Certifying the spin gap of an open chain of 12 sites in the Hubbard model

The 12 sites have one orbital each, and the 11 bonds are 1–2–…–12. The Hamiltonian is H = −t Σ hᵢⱼ + U Σ nᵢ↑nᵢ↓, where hᵢⱼ = Σσ (c†ᵢσ cⱼσ + h.c.) hops along a bond. Here t = 1 and U = 2, so energies are in units of t.

For 11 electrons in this finite lattice model, E(S) is the lowest energy with total spin S. Which spin lies lowest, and by how much?

Bounds are rounded outwards (lower ones down, upper ones up). Gaps and percentages come from the rounded numbers.

The one-electron levels are ±1.942, ±1.771, ±1.497, ±1.136, ±0.709 and ±0.241, so 11 free electrons leave an open shell, with one in the orbital at −0.241. Site by site, the frontier orbital is (0.39, 0.09, −0.37, −0.18, 0.32, 0.26, −0.26, −0.32, 0.18, 0.37, −0.09, −0.39) at −0.241. The table has the first four of the six possible spins.

S | multiplets | free electrons | E(S) ≤ (Lanczos vector)
1/2 | 339,768 | −14.35 | −10.224
3/2 | 283,140 | −13.40 | −9.563
5/2 | 94,380 | −11.56 | −8.279
7/2 | 13,728 | −8.92 | −6.483

The trial states suggest Δ = E(3/2) − E(1/2) ≈ 0.661, but a positive lower bound on Δ needs a lower bound on E(3/2) above −10.224. We minimize ⟨H⟩ over moments for which ⟨A†B⟩ is a positive semidefinite matrix, and verify the dual solution in interval arithmetic. The sector enters as ⟨A†Z⟩ = 0 for Z = Σnᵢ − 11 and the total Sᶻ − S and S⁺, which annihilate a multiplet's top state. Moments are averaged over the symmetry (1↔12, 2↔11, 3↔10, 4↔9, 5↔8, 6↔7). Rung 0 draws A and B from 1, cᵢσ, nᵢ, nᵢ↑nᵢ↓, cᵢ↑cᵢ↓ and the spins Sᵢ, and each later rung adds a family, all together with adjoints, spin-rotated images and i ↔ j.

rung | added | moments | seconds | E(1/2) ≥ | E(3/2) ≥ | Δ ≥ | Δ ≤
0 | – | 468 and 468 | 0.3 | −14.352 | −13.402 | −3.178 | 4.789
1 | nᵢ↓cᵢ↑ on the 12 sites | 672 and 672 | 0.5 | −10.835 | −10.197 | 0.027 | 1.272
2 | Sᶻᵢcⱼ↑ + S⁻ᵢcⱼ↓ on the 11 bonds | 1347 and 1347 | 2.4 | −10.530 | −9.865 | 0.359 | 0.967
3 | Sᶻᵢcₖ↑ + S⁻ᵢcₖ↓ on the 10 pairs i, k two bonds apart | 2340 and 2340 | 10 | −10.431 | −9.806 | 0.418 | 0.868
4 | c†ᵢσ cⱼσ′ and cᵢσ cⱼσ′ on the 11 bonds | 3268 and 3268 | 30 | −10.425 | −9.795 | 0.429 | 0.862

Rung 1 is the first to prove Δ > 0, and the last bracket is 66% as wide as the expected gap. For the other spins, rung 1 without the condition on S⁺ gives E(S) ≥ −8.910 for all S ≥ 5/2. So the ground state is a doublet, and these bounds put every other spin at least 0.429 higher. The differences of each rung's two lower bounds, 0.638, 0.665, 0.625 and 0.630 from rung 1 on, are only estimates. At rung 2, a rotation-invariant mixture with only ⟨S²⟩ ≥ 15/4 has 690 moments and gives E(3/2) ≥ −10.584, a loss of 0.719. Keeping Sᶻ = 3/2 but dropping the condition on S⁺ gives −9.865, with no loss at these digits.

Some uncertified moments at rung 4, beside the symmetry-averaged trial states', are:

moment | S = 1/2, optimum | S = 1/2, trial | S = 3/2, optimum | S = 3/2, trial
⟨Sᶻ₁⟩ | 0.109 | 0.113 | 0.255 | 0.275
⟨Sᶻ₂⟩ | −0.016 | −0.031 | 0.017 | −0.009
⟨Sᶻ₃⟩ | 0.077 | 0.096 | 0.148 | 0.167
⟨Sᶻ₄⟩ | 0.005 | −0.014 | 0.108 | 0.105
⟨Sᶻ₅⟩ | 0.048 | 0.064 | 0.105 | 0.093
⟨Sᶻ₆⟩ | 0.026 | 0.022 | 0.117 | 0.119
⟨h₁₂⟩ | 1.451 | 1.511 | 1.203 | 1.220
⟨h₂₃⟩ | 1.058 | 1.006 | 1.191 | 1.220
⟨h₃₄⟩ | 1.248 | 1.277 | 1.031 | 0.970
⟨h₄₅⟩ | 1.161 | 1.155 | 1.174 | 1.232
⟨h₅₆⟩ | 1.189 | 1.203 | 1.103 | 1.104
⟨h₆₇⟩ | 1.183 | 1.197 | 1.115 | 1.124
electrons per orbital at −1.136 | 1.908 | 1.921 | 1.836 | 1.909
electrons per orbital at −0.709 | 1.806 | 1.883 | 1.139 | 1.008
electrons per orbital at −0.241 | 1.009 | 0.974 | 0.996 | 0.993
electrons per orbital at 0.241 | 0.177 | 0.093 | 0.880 | 0.967
electrons per orbital at 0.709 | 0.081 | 0.084 | 0.142 | 0.074

For other values of U the first rungs give these lower bounds on Δ.

U | E(1/2) ≤ | E(3/2) ≤ | difference | rung 1 | rung 2 | rung 3
−8 | −45.255 | −39.520 | 5.735 | 3.562 | 4.350 | 4.541
−2 | −20.224 | −18.704 | 1.520 | 0.938 | 1.091 | 1.148
1 | −12.071 | −11.285 | 0.786 | 0.568 | 0.677 | 0.704
4 | −7.670 | −7.192 | 0.478 | −0.814 | −0.150 | −0.045
8 | −5.255 | −4.970 | 0.285 | −1.480 | −0.570 | −0.414
16 | −3.677 | −3.527 | 0.150 | −1.729 | −0.740 | −0.544